Temple and Lehmann bounds for an ion with a frozen exponential core in the p wave

In the continuum in three dimensions, H = −½∇² + V(r) in atomic units, with V(r) = −2/r − 2(1/r + 1)e^(−2r). Bound the lowest level E with ℓ = 1, using N-term polynomials in r times r² e^(−1.5r) or in r² times r² e^(−0.4r²) as reduced radial functions. Errors are relative to the binding energy.

Bounds are rounded outwards (lower ones down, upper ones up), and Temple's parameter ρ is rounded down. Errors and the gap come from the printed numbers.

Temple's bound, E ≥ ⟨H⟩ − σ²/(ρ − ⟨H⟩) with σ² = ⟨H²⟩ − ⟨H⟩², follows from (H − E)(H − ρ) ≥ 0. It needs a ρ above ⟨H⟩ and no higher than the rest of this sector's spectrum. Interval arithmetic shows V + 1/r² ≥ −0.3232 − 0.00519168/sinh²(0.52r) − 1.98062592 sech²(0.52r). That Pöschl–Teller potential, a constant plus ½[α²s(s − 1)/sinh²(αr) − α²b(b + 1) sech²(αr)] with α = 0.52, s = 0.96 and b = 3.36, adds ½[−α²(b − s − 2n)²] to that constant for n nodes. It therefore has its second level at −0.3232 + ½[−(0.52·0.4)²] ≈ −0.3448, so take ρ = −0.35. For reference, node counting gives −0.734110772 < E < −0.734110771. The tables give the N-term Ritz upper bound, that state's variance and Temple bound, and Lehmann's lower bound. Brackets give errors from the middle of the node count's interval.

For u = r² e^(−1.5r), Hu/u = 1/r − 1.125 − 2e^(−2r)/r − 2e^(−2r). ⟨1/r⟩ = 3/4 = 0.75, ⟨e^(−2r)/r⟩ = 0.0972 and ⟨e^(−2r)⟩ = 0.07776, so ⟨H⟩ ≈ −0.724920. The square is 1/r² − 2.25/r + 1.265625 − 4e^(−2r)/r² + 0.5e^(−2r)/r + 4.5e^(−2r) + 4e^(−4r)/r² + 8e^(−4r)/r + 4e^(−4r), so ⟨H²⟩ ≈ 0.75000 − 1.68750 + 1.26563 − 0.64800 + 0.04860 + 0.34992 + 0.23615 + 0.20242 + 0.05783 ≈ 0.57505 and σ² ≈ 0.04954. Temple subtracts 0.04954/0.3749 ≈ 0.1321.
With u normalized and ru added, the matrices of 1, H and H² are S ≈ [[1, 1.66667], [1.66667, 3.33333]], H ≈ [[−0.72492, −1.18604], [−1.18604, −1.92548]] and G ≈ [[0.575045, 1.00448], [1.00448, 1.88391]]. From the unrounded entries, Ritz's equation is λ² + 0.699139λ − 0.0195729 ≈ 0. Lehmann's bound, the best Temple bound in the span, is the root below ρ of det(G − ρH − λ(H − ρS)), here λ² + 0.164445λ − 0.526268 ≈ 0.
N | Ritz | its σ² | its Temple bound | Lehmann
1 | −0.7249 (1.3%) | 0.04954 | −0.858 (17%) | −0.858 (17%)
2 | −0.7260 (1.1%) | 0.0424 | −0.839 (14%) | −0.813 (11%)
3 | −0.73320 (0.12%) | 0.00852 | −0.756 (3.0%) | −0.7426 (1.2%)
4 | −0.73391 (0.027%) | 0.002225 | −0.7398 (0.77%) | −0.7362 (0.28%)
6 | −0.7341064 (0.00060%) | 0.0000549 | −0.73425 (0.019%) | −0.734146 (0.0048%)
8 | −0.734110734 (5.1×10⁻⁶%) | 5.64×10⁻⁷ | −0.7341123 (0.00021%) | −0.7341122 (0.00019%)
At N = 8 (60 ms), the Ritz state's innermost 1% of probability carries 65% of σ², and its outermost 1% carries 4%. The node count's ρ = −0.272 would take Lehmann's bound to −0.7341120 (0.00017%).

For u = r² e^(−0.4r²), Hu/u = −2/r + 2 − 0.32r² − 2e^(−2r)/r − 2e^(−2r). ⟨1/r⟩ = 8√5/(15√π) ≈ 0.6728353, ⟨r²⟩ = 25/8 = 3.125, ⟨e^(−2r)/r⟩ ≈ 0.05688322 and ⟨e^(−2r)⟩ ≈ 0.05809890, so ⟨H⟩ ≈ −0.575635. The square is 4/r² − 8/r + 4 + 1.28r − 1.28r² + 0.1024r⁴ + 8e^(−2r)/r² − 8e^(−2r) + 1.28r e^(−2r) + 1.28r²e^(−2r) + 4e^(−4r)/r² + 8e^(−4r)/r + 4e^(−4r), so ⟨H²⟩ ≈ 2.1333333 − 5.3826827 + 4.0000000 + 2.1530731 − 4.0000000 + 1.4000000 + 0.5512658 − 0.4647912 + 0.0890681 + 0.1210605 + 0.0692410 + 0.0801835 + 0.0295975 ≈ 0.779349 and σ² ≈ 0.447993. Temple subtracts 0.447993/0.225635 ≈ 1.985.
Adding r²u gives S ≈ [[1, 3.125], [3.125, 13.6719]], H ≈ [[−0.575635, −1.8175], [−1.8175, −4.38749]] and G ≈ [[0.779349, 1.76359], [1.76359, 7.49632]]. From the unrounded entries, Ritz's equation is λ² + 0.229916λ − 0.199097 ≈ 0. Lehmann's is λ² + 0.842438λ − 3.54231 ≈ 0.
N | Ritz | its σ² | its Temple bound | Lehmann
1 | −0.575 (22%) | 0.448 | −2.57 (250%) | −2.57 (250%)
2 | −0.5757 (22%) | 0.441 | −2.53 (245%) | −2.35 (220%)
3 | −0.666 (9.3%) | 0.372 | −1.85 (152%) | −1.448 (97%)
4 | −0.669 (8.9%) | 0.391 | −1.90 (159%) | −1.420 (93%)
6 | −0.697 (5.1%) | 0.365 | −1.75 (138%) | −1.204 (64%)
8 | −0.71017 (3.3%) | 0.33669 | −1.645 (124%) | −1.107 (51%)
At N = 8 (2.2 s), the Ritz state's innermost 1% of probability carries 71% of σ², and its outermost 1% carries 1%.

With ρ = −0.35, the tables give at best −0.7341122 ≤ E ≤ −0.734110734, a gap of 0.00020%.